Conditions for an energy difference from 2-RDM bounds: 6 electrons in 6 orbitals of the molecule C1=CSC1

The molecule C₃H₄S (SMILES C1=CSC1, with its heavy atoms numbered from the left). Bond lengths in Å: C1–C2 1.33; C1–H5 1.07. We keep 6 electrons in 6 localized RHF/cc-pVDZ orbitals, and freeze the other 32. Filled in the mean field: 1 = σ(C1–H5), 2 = π(C1–C2), 3 = p(S). Empty: 4 = π*(C1–C2), 5 = σ*(C1–H5), 6 = outer π(C1–C2). Outer orbitals lie beyond the valence shells.

H = Σ h_pq E_pq + ½ Σ (pq|rs)(E_pq E_rs − δ_qr E_ps), where E_pq = a_p†a_q + b_p†b_q, and a and b annihilate up and down electrons. Our bounds are for this finite model, defined by these rounded integrals, with h_pq = h_qp, (pq|rs) = (qp|rs) = (rs|pq) and all others zero. Repulsion integrals under 8 were replaced by their mean field. All energies are in millihartree.
h11 = −2486, h22 = −2058, h33 = −1662, h44 = −1762, h55 = −1560, h66 = −1169, h15 = −202, h23 = −37, h24 = −156, h26 = 204, h34 = 90, h36 = −54, h46 = 61
(11|11) = 704, (11|22) = 369, (11|33) = 175, (11|44) = 389, (11|55) = 651, (11|66) = 399, (22|22) = 454, (22|33) = 242, (22|44) = 457, (22|55) = 368, (22|66) = 380, (33|33) = 459, (33|44) = 251, (33|55) = 178, (33|66) = 220, (44|44) = 488, (44|55) = 388, (44|66) = 385, (55|55) = 657, (55|66) = 396, (66|66) = 371
(12|12) = 18, (14|14) = 27, (15|15) = 154, (16|16) = 18, (24|24) = 131, (25|25) = 12, (26|26) = 58, (34|34) = 16, (36|36) = 8, (45|45) = 19, (46|46) = 51, (56|56) = 13
(11|15) = 15, (11|23) = −21, (11|24) = 115, (11|26) = −47, (11|34) = −39, (11|46) = −41, (22|15) = 76, (22|26) = −85, (22|34) = −38, (22|36) = 18, (22|46) = −26, (33|15) = 24, (33|23) = 9, (33|24) = −27, (33|26) = −13, (33|34) = 41, (33|36) = 19, (44|15) = 87, (44|26) = −96, (44|34) = −40, (44|36) = 18, (44|46) = −28, (55|23) = −19, (55|24) = 112, (55|26) = −60, (55|34) = −38, (55|36) = 10, (55|46) = −53, (66|15) = 53, (66|23) = −8, (66|24) = 58, (66|26) = −60, (66|34) = −29, (66|36) = 13, (66|46) = −37
(12|14) = 21, (12|25) = 12, (12|45) = 16, (12|56) = −11, (14|25) = 15, (14|45) = 20, (14|56) = −13, (15|24) = 37, (15|26) = −44, (15|34) = −10, (15|36) = 9, (15|46) = −41, (23|24) = −23, (23|46) = 9, (24|26) = −11, (24|46) = −58, (25|45) = 14, (26|34) = 13, (26|36) = −8, (26|46) = 28, (45|56) = −9

Let Δ be the energy of the lowest triplet with 6 electrons less that of the lowest singlet with 6, which is a spin gap within these orbitals. The difference of two lower bounds only estimates Δ. A rigorous window takes each lower bound against the other state's upper bound, so its width is the sum of the two gaps. Which conditions narrow it? The variational 2-RDM (two-electron reduced density matrix) lower bound, or bootstrap, is a semidefinite program. Its unknowns are the one- and two-body moments (expectation values), and it minimizes ⟨H⟩ under conditions that the true state meets. The moments that it finds, the minimizer, need not be those of any state. They can be taken real, and averaged over spin rotations and the changes of orbitals' signs that leave H unchanged. For an open shell, averaging over rotations makes the program smaller but the bound weaker. We start with the sum rules ⟨N⟩ = 6, ⟨E_pq N⟩ = 6⟨E_pq⟩ and ⟨S²⟩ = 0 for the singlet, or ⟨N⟩ = 6, ⟨E_pq N⟩ = 6⟨E_pq⟩ and ⟨S²⟩ = 2 for the triplet, and with ⟨O†O⟩ ≥ 0 for every O that removes two electrons (the P condition), adds two (Q) or moves one (G). At each step we try further conditions, going on to larger ones, up to a limit, if none gains much. We shortlist them by their results, and from that list keep for both states the cheapest that narrows the window at least three quarters as much as the best. Where a cost differs between the states we give the larger.

For orbital 1, say, α1 = a1†a1, β1 = b1†b1, α1′ = 1 − α1, n1 = E11, m1 = 2 − n1, q1 = n1 − 1, S1 is its spin, and z1, s1 and d1 project on zero, single and double occupation. Numbers are computed in floating point unless they are called proved. Proved bounds are rounded outwards. Unproved energies and gains can be off by 1 in their last digit, as we round them so that they add up. Working uses the printed numbers, an expectation value given without working uses the unrounded moments, and a 0 may be a small number rounded.

The upper bounds come from trial states. Their main configurations are given as the number of electrons in each orbital, with their weights rounded down.
With 6 electrons, the lowest singlet eigenvector is at −7732.944, with 222000 95.5%, 202200 3.2%, 022020 0.62%, 112110 0.17%, 112011 0.15%, 202002 0.06%.
With 6 electrons, the lowest triplet eigenvector is at −7535.559, with 212100 86.3%, 221100 11.6%, 012120 0.58%, 212001 0.27%, 202101 0.19%, 112110 0.15%.
They put Δ at 197.385.

Step 1. P, Q and G leave gaps of 2.179 and 5.944. So the difference of the two lower bounds has an error of −3.765, and the window on Δ has width 8.123.

We look at the singlet. We show a few of the moments, rounded, in units of 10⁻⁴. We mostly pick ones that differ a lot from the trial state's, or that a test below depends on.
moment | meaning | trial state | minimizer
m1m2 | holes in σ(C1–H5) times holes in π(C1–C2) | 46 | 99
m1n4 | holes in σ(C1–H5) times electrons in π*(C1–C2) | 38 | 97
m1n5 | holes in σ(C1–H5) times electrons in σ*(C1–H5) | 299 | 350
n4n5 | electrons in π*(C1–C2) times electrons in σ*(C1–H5) | 31 | 82
S1·S2 | spin correlation of σ(C1–H5) and π(C1–C2) | −13 | −4
E42² | a pair from π(C1–C2) to π*(C1–C2) | −3533 | −3597
E51² | a pair from σ(C1–H5) to σ*(C1–H5) | −1610 | −1740
Against the trial state, the minimizer changes the terms of H that move no electrons by +2.93. Among the others, it saves most on moving a pair from σ(C1–H5) to σ*(C1–H5) (−2.00), then a pair from π(C1–C2) to π*(C1–C2) (−0.84).
With K = n4 + n5 + n6 electrons excited, ⟨K(K − 1)⟩/⟨K⟩ would be 1 for double excitations alone. It is 1.02 in the trial state and 1.22 in the minimizer, whose excitations come in larger bunches.

To find the numbered tests, we scan thousands of simple inequalities at the minimizer, and pick a few that it breaks, favouring short ones with a large estimated gain.

(1) X = β2′ + α5 − α1′ takes integer values, so X(X − 1) ≥ 0.
⟨½X(X − 1)⟩ = ⟨α1′ − α1′β2′ − α1′α5 + β2′α5⟩ = 94 − 26 − 92 + 20 = −4, which is impossible. The trial state gives 2.4.

We look at the triplet.
moment | meaning | trial state | minimizer
q4 | excess electrons in π*(C1–C2) | −37 | −195
s4 | π*(C1–C2) singly occupied | 9933 | 9774
m1n5 | holes in σ(C1–H5) times electrons in σ*(C1–H5) | 319 | 512
S1·S4 | spin correlation of σ(C1–H5) and π*(C1–C2) | 0 | 51
E51² | a pair from σ(C1–H5) to σ*(C1–H5) | −1626 | −2086
Against the trial state, the minimizer changes the terms of H that move no electrons by +6.33. Among the others, it saves most on moving a pair from σ(C1–H5) to σ*(C1–H5) (−7.08).

Erdahl's T1 condition is ⟨O†O + OO†⟩ ≥ 0 for any sum O of products of three annihilators. The three-body terms cancel.
(2) This tests the spins and occupations of σ(C1–H5), π*(C1–C2) and σ*(C1–H5) with the T1 operators u = a1b2a5, v = a1b4a5 and w = a1a4b5, writing (u,v) for ⟨u†v + vu†⟩.
(u,u) = ⟨α1β2α5 + α1′β2′α5′⟩ = ⟨α1′ − α1′β2 − α1′α5 + β2α5⟩ = 139 − 93 − 133 + 65 = −22, which is already impossible
(v,v) = ⟨α1β4α5 + α1′β4′α5′⟩ = ⟨α1′ − α1′β4 − α1′α5 + β4α5⟩ = 139 − 90 − 133 + 59 = −25, which is already impossible
(w,w) = ⟨α1α4β5 + α1′α4′β5′⟩ = ⟨α1′ − α1′α4 − α1′β5 + α4β5⟩ = 139 − 56 − 123 + 59 = 19
(u,v) = ⟨−b4†b2α1′ + b4†b2α5⟩ = −(−2) + 13 = 15
(u,w) = ⟨−a4†b5†b2a5⟩ = −19
(v,w) = ⟨−a4†b5†b4a5⟩ = 21
For O = 2u − 2v + w, (O,O) = 4(−22) + 4(−25) + 19 − 8(15) + 4(−19) − 4(21) = −449, which is impossible. The trial state gives 71.

(3) The spin of π*(C1–C2) can couple to σ(C1–H5) only while that holds one electron, and S1·S4 is −¾ in a singlet and ¼ in a triplet. So S1·S4 ≤ ¼ s1.
⟨¼ s1 − S1·S4⟩ = ¼(31) − 51 ≈ −43, which is impossible. The trial state gives 12.7.

T2 is like T1, but for products of a creator followed by two annihilators. T2′ extends T2 by letting each of its two squares add its own single annihilators, on any of the same orbitals, to O. Braces limit O to some orbitals. Three sets in braces give the orbitals for each of O's three factors. Doublet or quartet limits O to that spin. We can ask that a few orbitals have a positive reduced density matrix, with only the electron numbers and spins that the other orbitals can complete. Its higher moments are new unknowns, shared with any other condition on those orbitals.
A condition's cost is its number of Lagrange multipliers: one for an equation or inequality, and r(r + 1)/2 for each spin block with r rows, which makes 2034 for P, Q and G. Its gain is the rise in the bound when we add it and solve again.
To search for good orbitals for a type of condition, we estimate the gains of many choices for one state, solve with up to three of the most promising, and list the best for that state. Other candidates may just take the orbitals of a numbered test. In all we solve with 17 conditions, and list 9.
condition | cost | singlet's gain | triplet's gain | error | width
(2) alone | 1 | 0.000 | 1.430 | −2.335 | 6.693
T1 on {1}{5}{2,4} | 13 | 0.049 | 2.277 | −1.537 | 5.797
density matrix of {1,4} | 15 | 0.030 | 0.772 | −3.023 | 7.321
T2 on {2,3,4}†{1}{5} | 27 | 0.108 | 2.581 | −1.292 | 5.434
T2 on {1,4} | 39 | 0.012 | 0.583 | −3.194 | 7.528
quartet T2 on {2,4,6} | 45 | 0.064 | 0.025 | −3.804 | 8.034
(1) for every choice of orbitals | 60 | 0.097 | 0.000 | −3.862 | 8.026
T2′ on {1,4} | 81 | 0.026 | 0.583 | −3.208 | 7.514
quartet T2 on {1,2,4,5}†{1,5,6}{4,5,6} | 300 | 0.690 | 0.066 | −4.389 | 7.367
We keep T1 on {1}{5}{2,4}, and the gaps become 2.130 and 3.667.

Step 2. The triplet has the larger gap.
moment | meaning | trial state | minimizer
q2 | excess electrons in π(C1–C2) | 1161 | 1313
s2 | π(C1–C2) singly occupied | 8777 | 8630
m1n5 | holes in σ(C1–H5) times electrons in σ*(C1–H5) | 319 | 399
m3n5 | holes in p(S) times electrons in σ*(C1–H5) | 23 | 93
E51² | a pair from σ(C1–H5) to σ*(C1–H5) | −1626 | −1789

The negative eigenvalues of the whole T1 matrix, over spin orbitals, add up to −417 in those units, with most weight on products of the orbitals 145 (14%), 135 (13%), 125 (8%) and 144 (8%). Those of T2 add up to −1385, led by 4†15 (5%), 5†45 (4%), 1†14 (4%) and 5†15 (4%).

(4) X = α1′ + β3′ − α5 takes integer values, so X(X − 1) ≥ 0.
⟨½X(X − 1)⟩ = ⟨α5 + α1′β3′ − α1′α5 − β3′α5⟩ = 110 + 16 − 105 − 29 = −8, which is impossible. The trial state gives 8.7. Mixing in 8/16.7 ≈ 48% of the trial state would repair it, so alone it can close at most that much of the gap.

(5) This tests the amplitude for moving an electron from p(S) to π(C1–C2) with the T1 operators u = a1b2a5, v = a1b3a5 and w = b1a3a5.
(u,u) = ⟨α1β2α5 + α1′β2′α5′⟩ = ⟨α1′ − α1′β2 − α1′α5 + β2α5⟩ = 117 − 75 − 105 + 69 = 6
(v,v) = ⟨α1β3α5 + α1′β3′α5′⟩ = ⟨α5 + α1′β3′ − α1′α5 − β3′α5⟩ = 110 + 16 − 105 − 29 = −8, which is already impossible
(w,w) = ⟨β1α3α5 + β1′α3′α5′⟩ = ⟨α5 + β1′α3′ − β1′α5 − α3′α5⟩ = 110 + 16 − 95 − 17 = 14
(u,v) = ⟨−b2†b3α1′ + b2†b3α5⟩ = −14 + 21 = 7
(u,w) = ⟨−a1†b2†b1a3⟩ = −12
(v,w) = ⟨−a1†b3†b1a3⟩ = 16
For O = u − v + w, (O,O) = 6 + (−8) + 14 − 2(7) + 2(−12) − 2(16) = −58, which is impossible. The trial state gives 31.

We solve with 17 conditions, and list 9.
condition | cost | singlet's gain | triplet's gain | error | width
(4) alone | 1 | 0.000 | 0.069 | −1.468 | 5.728
(5) with any coefficients | 6 | 0.000 | 0.247 | −1.290 | 5.550
quartet T2 on {2,4,6} | 45 | 0.045 | 0.010 | −1.572 | 5.742
(4) for every choice of orbitals | 60 | 0.000 | 0.069 | −1.468 | 5.728
T2′ on {1,3} | 81 | 0.000 | 0.004 | −1.533 | 5.793
quartet T2 on {2,6}†{2,4,5,6}{3,4,5,6} | 210 | 0.057 | 0.002 | −1.592 | 5.738
T1 on {5}{1,5,6}{1,2,3,4} | 218 | 0.460 | 1.012 | −0.985 | 4.325
T1 on {1,2,3,5} | 220 | 0.078 | 0.474 | −1.141 | 5.245
quartet T2 on {1,2,4,5} | 300 | 1.062 | 0.000 | −2.599 | 4.735
We keep T1 on {5}{1,5,6}{1,2,3,4}, and the gaps become 1.670 and 2.655.

Step 3. The triplet has the larger gap.
moment | meaning | trial state | minimizer
q2 | excess electrons in π(C1–C2) | 1161 | 1238
s2 | π(C1–C2) singly occupied | 8777 | 8708
m1n5 | holes in σ(C1–H5) times electrons in σ*(C1–H5) | 319 | 357
q2n6 | excess electrons in π(C1–C2) times electrons in outer π(C1–C2) | −23 | −38
E62 | an electron from π(C1–C2) to outer π(C1–C2) | −311 | −292

(6) This tests the amplitude for moving an electron from π(C1–C2) to outer π(C1–C2) with the T1 operators u = a2b2a6, v = a2b2a4 and w = a2a6b6.
(u,u) = ⟨α2β2α6 + α2′β2′α6′⟩ = ⟨1 − α2 − β2 − α6 + α2β2 + α2α6 + β2α6⟩ = 8
(v,v) = ⟨α2β2α4 + α2′β2′α4′⟩ = ⟨1 − α2 − β2 − α4 + α2β2 + α2α4 + β2α4⟩ = 629
(w,w) = ⟨α2α6β6 + α2′α6′β6′⟩ = ⟨1 − α2 − α6 − β6 + α2α6 + α2β6 + α6β6⟩ = 4331
(u,v) = ⟨−a6†a4 + a6†a4α2 + a6†a4β2⟩ = 27
(u,w) = ⟨b6†b2 − b6†b2α2 − b6†b2α6⟩ = −222
(v,w) = ⟨−a6†b6†b2a4⟩ = 30
For O = 19u − v + w, (O,O) = 361(8) + 629 + 4331 − 38(27) + 38(−222) − 2(30) = −1674, which is impossible. The trial state gives 2594.

(7) X = m1 − n5, or 2 less the electrons in σ(C1–H5) and σ*(C1–H5), takes integer values, so X² ≥ X.
⟨X⟩ = ⟨m1 − n5⟩ = 217 − 206 = 11
⟨X²⟩ = ⟨m1 + n5 + 2 z1 + 2 d5 − 2 m1n5⟩ = 217 + 206 + 2(76) + 2(71) − 2(357) = 3
⟨½X(X − 1)⟩ = ½(3) − ½(11) = −4, which is impossible. The trial state gives 1. So alone it can close at most 4/5 ≈ 80% of the gap.

We solve with 23 conditions, and list 11.
condition | cost | singlet's gain | triplet's gain | error | width
(7) alone | 1 | 0.118 | 0.015 | −1.088 | 4.192
(6) with any coefficients | 6 | 0.000 | 0.028 | −0.957 | 4.297
(7) for every choice of orbitals | 15 | 0.118 | 0.015 | −1.088 | 4.192
T1 on {1,5}{1,5}{2,4} | 39 | 0.185 | 0.304 | −0.866 | 3.836
T2′ on {2,6} | 81 | 0.022 | 0.000 | −1.007 | 4.303
T2′ on {1,2} | 81 | 0.000 | 0.000 | −0.985 | 4.325
quartet T2 on {2,3,4,6}†{1,5,6}{2,5,6} | 300 | 0.105 | 0.019 | −1.071 | 4.201
T2 on {1,5}†{1,5}{2,3,4} | 378 | 0.273 | 0.444 | −0.814 | 3.608
T2′ on {2,4,6} | 606 | 0.145 | 0.144 | −0.986 | 4.036
quartet T2 on {1,2,4,6}†{1,4,5,6}{2,4,5,6} | 820 | 0.848 | 0.083 | −1.750 | 3.394
T1 on {1,2,4,5,6} | 875 | 1.052 | 0.836 | −1.201 | 2.437
We keep T1 on {1,2,4,5,6}, and the gaps become 0.618 and 1.819. The window is narrower, but the two errors cancel less well than before.

Step 4. The triplet has the larger gap.
moment | meaning | trial state | minimizer
q2 | excess electrons in π(C1–C2) | 1161 | 1217
s2 | π(C1–C2) singly occupied | 8777 | 8729
S2·S6 | spin correlation of π(C1–C2) and outer π(C1–C2) | 6 | −4
E62 | an electron from π(C1–C2) to outer π(C1–C2) | −311 | −294
E51E62 | electrons from σ(C1–H5) to σ*(C1–H5) and from π(C1–C2) to outer π(C1–C2) | 448 | 544

We solve with 25 conditions, and list 11.
condition | cost | singlet's gain | triplet's gain | error | width
T2′ on {1,2} | 81 | 0.000 | 0.000 | −1.201 | 2.437
quartet T2 on {4,6}†{1,4,5,6}{2,4,5,6} | 210 | 0.008 | 0.005 | −1.204 | 2.424
quartet T2 on {2,3,4,6} | 300 | 0.068 | 0.047 | −1.222 | 2.322
density matrix of {2,3,4,6} | 860 | 0.232 | 0.582 | −0.851 | 1.623
T1 on {1,2,3,4,6} | 875 | 0.139 | 0.172 | −1.168 | 2.126
T1 on {4,6}{1,2,4}{1,2,3,5,6} | 925 | 0.077 | 0.160 | −1.118 | 2.200
T1 on {1,5}{2,3,4}{1,3,4,5,6} | 940 | 0.031 | 0.514 | −0.718 | 1.892
T2′ on {1,5}†{2,4,6}{2,3,4,6} | 981 | 0.010 | 0.362 | −0.849 | 2.065
quartet T2 on {2,3,4,5,6} | 1275 | 0.104 | 0.092 | −1.213 | 2.241
all of T1 | 2695 | 0.281 | 0.864 | −0.618 | 1.292
quartet T2 | 4095 | 0.358 | 0.198 | −1.361 | 1.881
We keep all of T1, and the gaps become 0.337 and 0.955.

In one more step we find no promising test that differs much from the earlier ones. We solve with 10 conditions, but the one that we would keep narrows the window by only 8%. We stop without it.

For comparison, P, Q and G would leave 0.030 and 0.304 with all of T2′ at a cost of 30201.

For the member of the multiplet with Sz = S, which S₊ annihilates, instead of the average over rotations, P, Q and G alone would cost 5772 and leave an energy gap of 0.455 for the triplet.

For the conditions that we kept, the Lagrange multipliers write H as a constant plus terms with nonnegative expectation values (a sum-of-squares certificate, too long to print). Rounding them and the trial states, checking in exact arithmetic and rounding the result outwards proves −7733.281 ≤ E(singlet) ≤ −7732.943 and −7536.514 ≤ E(triplet) ≤ −7535.558.
So 196.429 ≤ Δ ≤ 197.723.